Proving the ground-state spin of a seven-site cluster with 10 bonds as a site energy varies

The seven sites have one orbital each, and the 10 bonds are 1–2–…–7, 1–6, 2–5, 2–7 and 3–6. The Hamiltonian is H = −t Σ hᵢⱼ + U Σ nᵢ↑nᵢ↓ + V Σ (nᵢ − 1)(nⱼ − 1), where hᵢⱼ = Σσ (c†ᵢσ cⱼσ + h.c.) hops along a bond. Here t = 1, U = 6 and V = 2 on the bonds, so energies are in units of t.

Let H(λ) be this Hamiltonian with the energy of sites 1 and 7 lowered by λ. E(S) is the finite model's lowest energy with five electrons and total spin S. Which spin is lowest at each point of 0.5 ≤ λ ≤ 6?

Lower bounds are rounded down, intervals where the spin is proved are rounded inwards, and those that contain a crossing outwards. Percentages come from the printed intervals.

Values on a grid prove nothing in between, but each E is a minimum of functions linear in λ, and so is concave. It therefore lies above the chord through any two lower bounds, between their points, and below the straight line ⟨H(λ)⟩ of any one trial state, whose slope is that state's occupation of the shifted sites, with a minus sign. The lower bounds below come from verified Cholesky factorizations (the numbers of multiplets are 490 for S = 1/2 and 224 for S = 3/2; 0.6 s in all), and the lines from the lowest state at each point, rounded upwards.

λ | E(1/2) ≥ | line above E(1/2) | E(3/2) ≥ | line above E(3/2) | other spins ≥
0.5 | −7.4478 | −7.3063 − 0.2829λ | −6.1723 | −5.2359 − 1.8725λ | −4.2173
1.3 | −7.7112 | −7.2113 − 0.3844λ | −7.7079 | −5.1535 − 1.9648λ | −5.4857
1.5 | −7.8281 | −4.9833 − 1.8964λ | −8.1031 | −5.1224 − 1.987λ | −5.8175
2 | −8.7899 | −4.8902 − 1.9497λ | −9.1108 | −5.0221 − 2.0442λ | −6.6691
3.5 | −12.2409 | −3.7024 − 2.4395λ | −12.3302 | −4.4081 − 2.2634λ | −9.3670
4 | −13.4809 | −3.4039 − 2.5192λ | −13.4846 | −4.0634 − 2.3552λ | −10.2990
4.5 | −14.7587 | −3.1017 − 2.5904λ | −14.6858 | −3.6639 − 2.4492λ | −11.2418
6 | −18.7727 | −2.2847 − 2.7479λ | −18.5465 | −2.4639 − 2.6804λ | −14.1157

The lines above E(1/2) from λ = 4.5 and 6 meet at λ ≈ 5.1873, at a height of −16.5389. The nearest rival chord, under E(3/2), is at −16.4548 there and clears both ends too, so S = 1/2 on that whole interval. Between λ = 0.5 and 1.3, the chord under E(3/2) minus the line −7.3063 − 0.2829λ above E(1/2) goes from 1.27545 to −0.03383, which gives S = 1/2 from 0.5 up to 1.279. Between λ = 4 and 4.5, the chord under E(1/2) minus the line −4.0634 − 2.3552λ above E(3/2) goes from 0.0033 to −0.0969, which gives S = 3/2 from 4 up to 4.016. The points were chosen one at a time, each near the middle of a long stretch that was still open. Using every interval's chords and the lines from its two ends, they decide this much:

point added | proved | share of the range left open
0.5 and 6 | S = 1/2 on (0.5, 1.14) and (5.55, 6) | 80%
4 | S = 1/2 on (0.5, 1.2) and (4.97, 6); S = 3/2 on (4, 4.01) | 68%
2 | S = 1/2 on (0.5, 1.26) and (4.97, 6); S = 3/2 on (1.73, 3.06) and (3.66, 4.01) | 37%
4.5 | S = 1/2 on (0.5, 1.26) and (4.04, 6); S = 3/2 on (1.73, 3.06) and (3.66, 4.01) | 20%
3.5 | S = 1/2 on (0.5, 1.26) and (4.04, 6); S = 3/2 on (1.73, 4.01) | 9.1%
1.5 | S = 1/2 on (0.5, 1.273) and (4.034, 6); S = 3/2 on (1.329, 4.016) | 1.3%
1.3 | S = 1/2 on (0.5, 1.301) and (4.034, 6); S = 3/2 on (1.303, 4.016) | 0.36%

The doublet and the quartet cross somewhere in 1.301 ≤ λ ≤ 1.303. At λ = 1.3 their lines' slopes are −0.3844 and −1.9648, so raising λ favours the quartet. The quartet and the doublet cross somewhere in 4.016 ≤ λ ≤ 4.034. At λ = 4 their lines' slopes are −2.3552 and −2.5192, so raising λ favours the doublet.